Blume–Emery–Griffiths model on the Cairo pentagonal lattice, with J₁, J₂, J₃, K₁ and D

The infinite Cairo pentagonal lattice has sites (0,0), (4,4) of type A and (1,−3), (−3,−1), (3,1), (−1,3) of type B, repeated with periods (8,0) and (0,8), with metric R² = x² + y². Each site has a spin S = 0 or ±1, and H = Σ J SᵢSⱼ + Σ K Sᵢ²Sⱼ² + Σ D Sᵢ², counting each pair once, with couplings labelled by symmetry class.

class | R² | example | pairs per site
1 | 8 | (5,−1) to (3,1), B–B | 1/3
2 | 10 | (0,0) to (3,1), A–B | 4/3
3 | 20 | (3,1) to (−1,3), B–B | 4/3

Bound the ground-state energy per site, E₀, for (J₁, J₂, J₃, K₁, D) = (5, −1, 3, 3, 2), (8, −3, −3, 5, 5), (4, 2, −1, 4, 1) and (12, 5, 8, 8, 1).

With spatial averages Q = ⟨S²⟩, C = ⟨SᵢSⱼ⟩ and X = ⟨Sᵢ²Sⱼ²⟩, the energy per site is E = (1/3)J₁C₁ + (4/3)J₂C₂ + (4/3)J₃C₃ + (1/3)K₁X₁ + (1/3)DQ_A + (2/3)DQ_B. An inequality that holds in every state of a small cluster can be averaged over all the cluster's symmetry images. That makes it a linear constraint on these moments in any configuration, periodic or not. Below, a, b, c, … are the values on a cluster's sites, in order, and brackets give the classes of their pairs. Each step adds a constraint that the last optimum violates, and minimizes E again. The steps were picked from a wider search, with the final certificate known.

For (5, −1, 3, 3, 2), E = (2/3)Q_A + (4/3)Q_B + (5/3)C₁ − (4/3)C₂ + 4C₃ + X₁. Term by term, E ≥ −7 at the moments (Q_A, Q_B, C₁, C₂, C₃, X₁) = (0, 0, −1, 1, −1, 0).
On the pair a (0,0), b (3,1) [types AB; in class 2], b² − ab ≥ 0 in all 3² states, so L₁ = Q_B − C₂ ≥ 0. It was −1 at the last optimum; now linear programming gives E ≥ −17/3 at (0, 0, −1, 0, −1, 0).
On (5,−1), (3,1) [types BB; in class 1], ab + a²b² ≥ 0 in all 3² states, so L₂ = C₁ + X₁ ≥ 0. It was −1; now E ≥ −14/3 at (0, 0, −1, 0, −1, 1).
On (3,1), (−1,3) [types BB; in class 3], b² + ab ≥ 0 in all 3² states, so L₃ = Q_B + C₃ ≥ 0. It was −1, but (0, 1, −1, 1, −1, 1) still reaches −14/3.
On the sites of L₁, a² − ab ≥ 0 in all 3² states, so L₄ = Q_A − C₂ ≥ 0. It was −1; now E ≥ −4 at (1, 1, −1, 1, −1, 1).
On the triangle a (3,1), b (−1,3), c (1,5) [types BBB; bc in class 1; ab, ac in 3], 2a² + 2ab + 2ac + bc + b²c² ≥ 0 in all 3³ states, so L₅ = 2Q_B + C₁ + 4C₃ + X₁ ≥ 0. It was −2; now E ≥ −2 at (1, 1, −1, 1, −1/2, 1).
On (0,0), (3,1), (−1,3) [types ABB; ab, ac in 2; bc in 3], a² + c² − ab − 2ac + bc ≥ 0 in all 3³ states, so L₆ = Q_A + Q_B − 3C₂ + C₃ ≥ 0. It was −3/2; now E ≥ −3/2 at (1/4, 1, −1, 1/4, −1/2, 1).
On the sites of L₅, b² + c² + ab + ac + bc − b²c² ≥ 0 in all 3³ states, so L₇ = 2Q_B + C₁ + 2C₃ − X₁ ≥ 0. It was −1; now E ≥ −7/6 at (1/4, 1, −1/2, 1/4, −1/2, 1/2).
On the sites of L₂, −a² − b² + a²b² ≥ −1 in all 3² states, so L₈ = 1 − 2Q_B + X₁ ≥ 0. It was −1/2; now E ≥ −7/9 at (1/6, 2/3, −1/3, 1/6, −1/3, 1/3).
On a (0,0), b (3,1), c (−1,3), d (1,5) [types ABBB; cd in 1; ab, ac in 2; bc, bd in 3], 2a² + b² + c² − 2ab − 2ac + 2bc + bd + cd ≥ 0 in all 3⁴ states, so L₉ = 2Q_A + 2Q_B + C₁ − 4C₂ + 3C₃ ≥ 0. It was −1/3; now E ≥ −2/3 at (0, 2/3, −1/3, 0, −1/3, 1/3).
The certificate is E + 2/3 = (1/3)L₂ + (1/2)L₅ + (1/2)L₇ + (2/3)L₈ + (1/3)L₉, in which no term is negative. From above, a search of periodic cells suggests S = −1 where y ≡ 1 mod 6; S = +1 for 3; otherwise S = 0 (18-site cell). Per cell SᵢSⱼ sums to −2 over 6, 0 over 24 and −8 over 24 pairs, which matches the optimum, so E₀ = −2/3.
Relative to the ordering energy (a uniformly random configuration’s energy minus this one’s), 16/9 + 2/3 = 22/9, the gap went 259%, 205%, 164%, 164%, 136%, 55%, 34%, 20%, 4.5%, 0, and dropping one constraint reopens it to 14% (L₂), 20% (L₅), 20% (L₇), 14% (L₈) or 4.5% (L₉). For general couplings the multipliers are (2J₁ − 4J₃ + K₁ + D)/9 on L₂, (4J₂ + 2D)/3 on L₄, (12J₂ + 8J₃ + 4K₁ + 7D − 4J₁)/36 on L₅, (8J₁ + 12J₂ + 8J₃ − 8K₁ − 5D)/36 on L₇, (J₁ + 4J₃ − K₁ − 4D)/9 on L₈ and (−4J₂ − D)/6 on L₉. Varying D alone, the proof holds for 2 ≤ D ≤ 7/2. Above 7/2 the structure is beaten by S = 0 everywhere, with moments (0, 0, 0, 0, 0, 0).

For (8, −3, −3, 5, 5), E = (5/3)Q_A + (10/3)Q_B + (8/3)C₁ − 4C₂ − 4C₃ + (5/3)X₁. With L₁ to L₉, E ≥ −5 at (0, 0, −1, 0, 1, 1).
On the sites of L₃, the integer N = a−b has ⟨N⟩ = 0 and ⟨N²⟩ = 2Q_B − 2C₃, so N(N−1) ≥ 0 gives L₁₀ = Q_B − C₃ ≥ 0. It was −1; now E ≥ −4 at (1, 1, −1, 1, 1, 1).
On the sites of L₅, (b+c−2a)(b+c−2a−1) ≥ 0 gives L₁₁ = 3Q_B + C₁ − 4C₃ ≥ 0. It was −2; now E ≥ −17/12 at (3/4, 1, −1, 3/4, 1/2, 1).
On a (0,0), b (3,1), c (−1,3), d (1,5) [types ABBB; cd in 1; ab, ac in 2; bd in 3], 2a² + b² + c² − 2ab − 2ac − bd + cd ≥ 0 in all 3⁴ states, so L₁₂ = 2Q_A + 2Q_B + C₁ − 4C₂ − C₃ ≥ 0. It was −1; now E ≥ −12/17 at (1, 11/17, −5/17, 11/17, 7/17, 5/17).
On the sites of L₅, 2a² − 2ab − 2ac + bc + b²c² ≥ 0 in all 3³ states, so L₁₃ = 2Q_B + C₁ − 4C₃ + X₁ ≥ 0. It was −6/17; now E ≥ −1/2 at (1, 1, −1, 5/8, 1/2, 1).
On a (5,−1), b (0,0), c (3,1), d (−1,3), e (1,5) [types BABBB], add these lines, whose means follow the arrows:
  2b² → 2Q_A
  4c² + 2e² → 6Q_B
  4ac + de → 5C₁
  −2bd − 6bc → −8C₂
  −8ce → −8C₃
  2a²c² + d²e² → 3X₁
  4be − 4ab → 0, in a further class 4, with R² = 26
  2ad − 2ae → 0, in a further class 7, with R² = 52
Over 3⁵ states the least sum is −2, so L₁₄ = 2 + 2Q_A + 6Q_B + 5C₁ − 8C₂ − 8C₃ + 3X₁ ≥ 0. It was −1; now E ≥ −1/3 at (1/2, 1, −1, 3/8, 1/2, 1).
The certificate is E + 1/3 = (2/3)L₂ + (2/3)L₁₂ + (1/2)L₁₃ + (1/6)L₁₄. Take S = −1 where y ≡ 0, 1, 3, 4, 7, 21 mod 24; S = +1 for 9, 12, 13, 15, 16, 19; otherwise S = 0 (18-site cell). Per cell SᵢSⱼ sums to −2 over 6, 12 over 24 and 8 over 24 pairs, and the moments are (2/3, 2/3, −1/3, 1/2, 1/3, 1/3), so E₀ = −1/3.
Relative to the ordering energy, 110/27 + 1/3 = 119/27, the gap went 106%, 83%, 25%, 8.5%, 3.8%, 0, and dropping one constraint reopens it to 15% (L₂), 6.7% (L₁₂), 5.7% (L₁₃) or 3.8% (L₁₄). The simpler choice of S = 0 at (1,−3), (−3,−1), (0,0), (3,1), (−1,3); otherwise S = +1, with periods (8,8), (8,−8) (12-site cell) has moments (3/4, 1/2, 0, 1/2, 1/4, 0), so the certificate's nonzero terms are L₁₂ = 1/4 and L₁₄ = 1/2, and it lies (2/3)·(1/4) + (1/6)·(1/2) = 1/4 above the lower bound.

For (4, 2, −1, 4, 1), E = (1/3)Q_A + (2/3)Q_B + (4/3)C₁ + (8/3)C₂ − (4/3)C₃ + (4/3)X₁. With L₁ to L₁₄, E ≥ −8/3 at (0, 0, 0, −1, 0, 0).
On the sites of L₁, a² + ab ≥ 0 in all 3² states, so L₁₅ = Q_A + C₂ ≥ 0. It was −1; now E ≥ −7/3 at (1, 0, 0, −1, 0, 0).
On the sites of L₁₂, 2a² + 2b² + 2ab + 2ac − 2bd + cd + c²d² ≥ 0 in all 3⁴ states, so L₁₆ = 2Q_A + 2Q_B + C₁ + 4C₂ − 2C₃ + X₁ ≥ 0. It was −2; now E ≥ −5/3 at (1, 1, −1, −1, 0, 1).
On a (4,−4), b (5,−1), c (0,0), d (8,0), e (3,1), f (4,4) [types ABAABA], add:
  2be → 2C₁
  2(ab + bd + ce + ef) → 8C₂
  2b²e² → 2X₁
  ad + cf − (ac + df) → 0, in a further class 5, with R² = 32
Over 3⁶ states the least sum is −4, so L₁₇ = 2 + C₁ + 4C₂ + X₁ ≥ 0. It was −2; now E ≥ −7/6 at (1/2, 1, −1, −1/2, 1/2, 1).
On the sites of L₅, b² + c² − ab − ac + bc − b²c² ≥ 0 in all 3³ states, so L₁₈ = 2Q_B + C₁ − 2C₃ − X₁ ≥ 0. It was −1; now E ≥ −10/9 at (2/3, 2/3, −1/3, −1/2, 1/3, 1/3).
The certificate is E + 10/9 = (7/18)L₂ + (1/9)L₈ + (2/9)L₁₃ + (1/6)L₁₆ + (1/2)L₁₇ + (1/18)L₁₈. Take S = −1 where y ≡ 0, 4, 9, 13, 15, 19 mod 24; S = +1 for 1, 3, 7, 12, 16, 21; otherwise S = 0 (18-site cell). Per cell SᵢSⱼ sums to −2 over 6, −12 over 24 and 8 over 24 pairs, which matches the optimum, so E₀ = −10/9.
Relative to the ordering energy, 34/27 + 10/9 = 64/27, the gap went 66%, 52%, 23%, 2.3%, 0, and dropping one constraint reopens it to 16% (L₂), 2.3% (L₈), 4.1% (L₁₃), 2.3% (L₁₆), 23% (L₁₇) or 2.3% (L₁₈). As Q_B = 2/3 + (1/6)L₂ − (2/3)L₈ + (1/6)L₁₃ − (1/3)L₁₈, any configuration within ε of E₀ has 2/3 − 6ε ≤ Q_B ≤ 2/3 + (3/4)ε.

For (12, 5, 8, 8, 1), E = (1/3)Q_A + (2/3)Q_B + 4C₁ + (20/3)C₂ + (32/3)C₃ + (8/3)X₁. With L₁ to L₁₈, E ≥ −29/3 at (1, 1, 1, −1, −1, 1).
On a (1,−3), b (5,−1), c (0,0), d (3,1), e (−1,3), f (7,3), g (4,4), k (1,5) [types BBABBBAB], add:
  2d² + e² + k² → 4Q_B
  2bd + ek → 3C₁
  2(cd + dg) + ac + ce + fg + gk → 8C₂
  2(ad + de + df + dk) + ab + bf → 10C₃
  −e²k² → −X₁
Over 3⁸ states the least sum is −4, so L₁₉ = 4 + 4Q_B + 3C₁ + 8C₂ + 10C₃ − X₁ ≥ 0. It was −8; now E ≥ −185/36 at (1/4, 2/3, −1/3, −1/4, −1/3, 1/3).
On a (−1,−5), b (1,−3), c (−3,−1), d (5,−1), e (0,0), f (−5,1), g (3,1), k (−1,3), l (1,5) [types BBBBABBBB], add:
  3e² → 3Q_A
  6(b² + c² + g² + k²) + 2(a² + d² + f² + l²) → 32Q_B
  5(ab + cf + dg + kl) → 20C₁
  7(be + ce + eg + ek) → 28C₂
  7(bc + bg + ck + gk) + 6(ac + bd + fk + gl) → 52C₃
  a²b² + c²f² + d²g² + k²l² → 4X₁
  2(ad + af + dl + fl) − 2(ag + bf + cl + dk) → 0, in class 7
Over 3⁹ states the least sum is −4, so L₂₀ = 4 + 3Q_A + 32Q_B + 20C₁ + 28C₂ + 52C₃ + 4X₁ ≥ 0. It was −43/12; now E ≥ −440/93 at (1, 22/31, −13/31, −35/124, −9/31, 13/31).
On a cluster of 9 sites, optimized weights (not listed), checked on all 3⁹ states, give L₂₁ = 5 + 3Q_A + 30Q_B + 22C₁ + 22C₂ + 46C₃ − 2X₁ ≥ 0. It was −21/62; now E ≥ −85/18 at (1, 25/36, −7/18, −11/36, −5/18, 7/18).
The certificate is E + 85/18 = (20/189)L₂ + (484/189)L₈ + (8/21)L₁₉ + (41/378)L₂₀ + (5/189)L₂₁ + (1/14)(1 − Q_A). Take S = 0 at (7,−13), (1,−3), (5,−1), (−5,1), (19,1), (−1,3), (−20,4), (4,4), (−11,7), (1,21); S = −1 at (5,−17), (1,−11), (5,−9), (4,−4), (0,0), (16,0), (−21,1), (−13,1), (−9,3), (7,3), (−4,4), (1,5), (0,16); otherwise S = +1, with periods (8,8), (24,−24) (36-site cell). Per cell SᵢSⱼ sums to −4 over 12, −16 over 48 and −12 over 48 pairs, and the moments are (5/6, 2/3, −1/3, −1/3, −1/4, 1/3), so −85/18 ≤ E₀ ≤ −83/18. The gap, (8/21)·(1/6) + (41/378)·(1/6) + (5/189)·(2/3) + (1/14)·(1/6) = 1/9, comes from L₁₉ = 1/6, L₂₀ = 1/6, L₂₁ = 2/3 and 1 − Q_A = 1/6. The search did not close it.
Relative to the ordering energy, 50/27 + 83/18 = 349/54, the gap went 78%, 8.2%, 1.9%, 1.7%, and dropping one constraint widens it to 2.1% (L₂), 38% (L₈), 24% (L₁₉), 7.7% (L₂₀) or 1.9% (L₂₁). The simpler choice of S = −1 where y ≡ 0, 1 mod 6; S = +1 for 3, 4; otherwise S = 0 (18-site cell) has moments (2/3, 2/3, −1/3, −1/6, −1/3, 1/3), so the certificate's nonzero terms are L₁₉ = 2/3 and 1 − Q_A = 1/3, and it lies (8/21)·(2/3) + (1/14)·(1/3) = 5/18 above the lower bound.

The searches whose results were kept took 1 s.